Spectral gap of a quantum graph with 14 vertices and 15 wires

The wires are AB, AD, AJ, BC, BK, CF, CL, DE, DM, EG, EI, FG, FH, GI, IN of length 1. The Hamiltonian is −d²/dx², with ψ continuous and outgoing slopes that add up to zero at each vertex, so λ₁ = 0. Bound the gap λ₂. Does deleting a wire raise it or lower it?

Bounds are rounded outwards (lower ones down, upper ones up). Percentages and ratios come from the printed bounds.

Cutting AJ, BK, CL, DM, FH or IN disconnects the graph, so rearrangement compares it only with an interval of the same length 15 (Nicaise): λ₂ ≥ π²/225 ≥ 0.0438.

From above, take ψ linear on each wire, with A = −6, B = −9, C = −6, D = 1, E = 7, F = 1, G = 7, H = 1, I = 10, J = −7, K = −11, L = −7, M = 1, N = 12.

wire | ℓ | ∫ψ′² | ∫ψ | ∫ψ²
AB | 1 | 9 | −15/2 | 57
AD | 1 | 49 | −5/2 | 31/3
AJ | 1 | 1 | −13/2 | 127/3
BC | 1 | 9 | −15/2 | 57
BK | 1 | 4 | −10 | 301/3
CF | 1 | 49 | −5/2 | 31/3
CL | 1 | 1 | −13/2 | 127/3
DE | 1 | 36 | 4 | 19
DM | 1 | 0 | 1 | 1
EG | 1 | 0 | 7 | 49
EI | 1 | 9 | 17/2 | 73
FG | 1 | 36 | 4 | 19
FH | 1 | 0 | 1 | 1
GI | 1 | 9 | 17/2 | 73
IN | 1 | 4 | 11 | 364/3
all | 15 | 216 | 2 | 676

With its mean removed, λ₂ ≤ 216/(676 − 2²/15) = 405/1267 ≤ 0.3197.

On all such functions, ∫ψ′² − 0.3∫ψ² has the diagonal (2.7, 2.7, 2.7, 2.7, 2.7, 2.7, 2.7, 0.9, 2.7, 0.9, 0.9, 0.9, 0.9, 0.9) and the off-diagonals −1.05 for ℓ = 1. Of its pivots 2.70, 2.29, 2.22, 2.20, 2.20, 2.20, 1.68, 0.243, −0.222, 1.24, 0.956, 0.893, 0.371, 0.082, one is negative, so these functions' gap exceeds 0.3. The rest of a general ψ vanishes at the vertices, adds its energy without a cross term, and costs at least π². By Cauchy–Schwarz, 1/λ₂ ≤ 1/0.3 + 1/π², so λ₂ ≥ 0.2911. Dividing the wires into equal elements, the same two arguments give:

length | nodes | lower | upper | width/upper | time
1 | 14 | 0.3087 | 0.3188 | 3.2% | 1 ms
1/2 | 29 | 0.3101 | 0.3127 | 0.83% | 2 ms
1/4 | 59 | 0.31049 | 0.31111 | 0.20% | 4 ms
1/8 | 119 | 0.31057 | 0.31074 | 0.055% | 9 ms

On a wire of length ℓ, a solution of energy k² is fixed by its end values, which allows an exact count. The number of levels below k² is Σ⌊kℓ/π⌋ plus the number of negative Gaussian pivots of the vertex matrix with diagonal Σ cot kℓ and off-diagonals −1/sin kℓ.

Here every kℓ is below π, so only the pivots count.

k | pivots, A to N | count
0.55732 | 4.81, 4.07, 3.94, 3.91, 3.90, 3.90, 2.94, 0.389, −0.989, 1.30, 1.36, 1.47, 0.591, 4.7×10⁻⁶ | 1
0.55733 | 4.81, 4.07, 3.94, 3.91, 3.90, 3.90, 2.94, 0.389, −0.989, 1.30, 1.36, 1.47, 0.590, −9.5×10⁻⁵ | 2

The count alone gives 0.310605 ≤ λ₂ ≤ 0.310617, and its lower bound is 7.1 times the first one.

Deleting a wire removes both a connection and some length. The same count is repeated for each wire that lies on a loop.

deleted | trial ψ at its vertices | new λ₂ ≥ | new λ₂ ≤ | change of midpoint
AD | −6, 1 | 0.11197 | 0.11198 | −64%
CF | −6, 1 | 0.11197 | 0.11198 | −64%
DE | 1, 7 | 0.10122 | 0.10123 | −67%
FG | 1, 7 | 0.10122 | 0.10123 | −67%
AB | −6, −9 | 0.12411 | 0.12412 | −60%
BC | −9, −6 | 0.12411 | 0.12412 | −60%
EI | 7, 10 | 0.28685 | 0.28686 | −7.6%
GI | 7, 10 | 0.28685 | 0.28686 | −7.6%
EG | 7, 7 | 0.32394 | 0.32395 | +4.3%

Among these, the largest rise is 4.3%, for EG, and the largest fall is 67%, for DE or FG.